Ground-state phase diagram of the hard-core lattice gas on the centred rectangular lattice

The infinite centred rectangular lattice consists of the integer points (x, y) with x + y even, with metric R² = x² + 2y². Each site has an occupation n = 0 or 1, and H = Σ V nᵢnⱼ − Σ μ nᵢ, counting each pair once, with couplings labelled by symmetry class. No two particles may form a pair of class 1, 2, 3, 4 or 5.

class | R² | example | pairs per site
1 | 3 | (0,0) to (1,1) | 2
2 | 4 | (0,0) to (2,0) | 1
3 | 8 | (0,0) to (0,2) | 1
4 | 11 | (0,0) to (3,1) | 2
5 | 12 | (0,0) to (2,2) | 2
7 | 19 | (0,0) to (1,3) | 2
8 | 24 | (0,0) to (4,2) | 2

Bound the ground-state energy per site, E₀, for all real V₇, V₈ and μ.

With spatial averages θ = ⟨n⟩ and P = ⟨nᵢnⱼ⟩, the energy per site is E = −μθ + 2V₇P₇ + 2V₈P₈. An inequality that holds in every state of a small cluster can be averaged over all the cluster's symmetry images. That makes it a linear constraint on these moments in any configuration, periodic or not. Below, a, b, c, … are the values on a cluster's sites, in order, and brackets give the classes of their pairs.

On the triangle a (0,0), b (2,0), c (1,3) [ab excluded; ac, bc in class 7], the integer N = a+b−c has ⟨N⟩ = θ and ⟨N²⟩ = 3θ − 4P₇, so N(N−1) ≥ 0 gives L₁ = θ − 2P₇ ≥ 0.
On the triangle a (0,−2), b (4,0), c (1,1) [bc excluded; ac in 7; ab in 8], (b+c−a)(b+c−a−1) ≥ 0 gives L₂ = θ − P₇ − P₈ ≥ 0.
On a (−1,−1), b (1,−1), c (−2,0), d (0,0), e (2,0), f (−1,1), g (1,1), k (−2,2), l (0,2), m (2,2), add these lines, whose means follow the arrows:
  k + m − (a + b + c + d + e + f + g + l) → −6θ
  al + bl − (ak + bm) → 0, in class 7
  −(cm + ek) → −2P₈
  ce − km → 0, in a further class 6, with R² = 16
Over 23 allowed states the least sum is −1, so L₃ = 1 − 6θ − 2P₈ ≥ 0.
On the sites of L₃, add:
  −(a + b + c + d + e + f + g + l) → −8θ
  ak + al + bl + bm → 4P₇
  ce − km → 0, in class 6
Over 23 allowed states the least sum is −1, so L₄ = 1 − 8θ + 4P₇ ≥ 0.

These, with the obvious P₇ ≥ 0 and P₈ ≥ 0, enclose a polytope with 5 vertices. As E is linear, its least value at a vertex bounds E₀ from below.

vertex | k with Lₖ = 0 | θ | P₇ | P₈ | E
I | 1, 2 | 0 | 0 | 0 | 0
II | 1, 3, 4 | 1/6 | 1/12 | 0 | (V₇ − μ)/6
III | 1, 2, 3 | 1/7 | 1/14 | 1/14 | (V₇ + V₈ − μ)/7
IV | 2, 3, 4 | 1/8 | 0 | 1/8 | (2V₈ − μ)/8
V | 4 | 1/8 | 0 | 0 | −μ/8

Periodic structures realize these:
I: the empty lattice.
II: particles only where 3x − y ≡ 0 mod 12 (6-site cell).
III: particles only where x + 2y ≡ 0 mod 7 (7-site cell).
IV: particles only where x + 2y ≡ 0 mod 8 (8-site cell).
V: particles only where 2x + y ≡ 0 mod 8 (8-site cell).

As all 5 are realized, the bound is always exact. A realized vertex is a ground state wherever no adjacent vertex (in brackets) is lower:
I: V₇ ≥ μ (II), V₇ + V₈ ≥ μ (III), 2V₈ ≥ μ (IV), μ ≤ 0 (V).
II: μ ≥ V₇ (I), 6V₈ + μ ≥ V₇ (III), 6V₈ + μ ≥ 4V₇ (IV), μ ≥ 4V₇ (V).
III: μ ≥ V₇ + V₈ (I), V₇ ≥ 6V₈ + μ (II), 6V₈ + μ ≥ 8V₇ (IV).
IV: μ ≥ 2V₈ (I), 4V₇ ≥ 6V₈ + μ (II), 8V₇ ≥ 6V₈ + μ (III), V₈ ≤ 0 (V).
V: μ ≥ 0 (I), 4V₇ ≥ μ (II), V₈ ≥ 0 (IV).

The last table starts from the box in which each moment has its own range, and admits the Lₖ by cluster size. It counts the region's vertices and those that a structure realizes. The searches whose results were kept took 0.2 s, with candidate clusters and inequalities already listed.

inequalities | vertices | realized | relative volume
none | 8 | 1 | 2930
up to 3 sites | 5 | 1 | 367
up to 10 sites | 5 | 5 | 1.00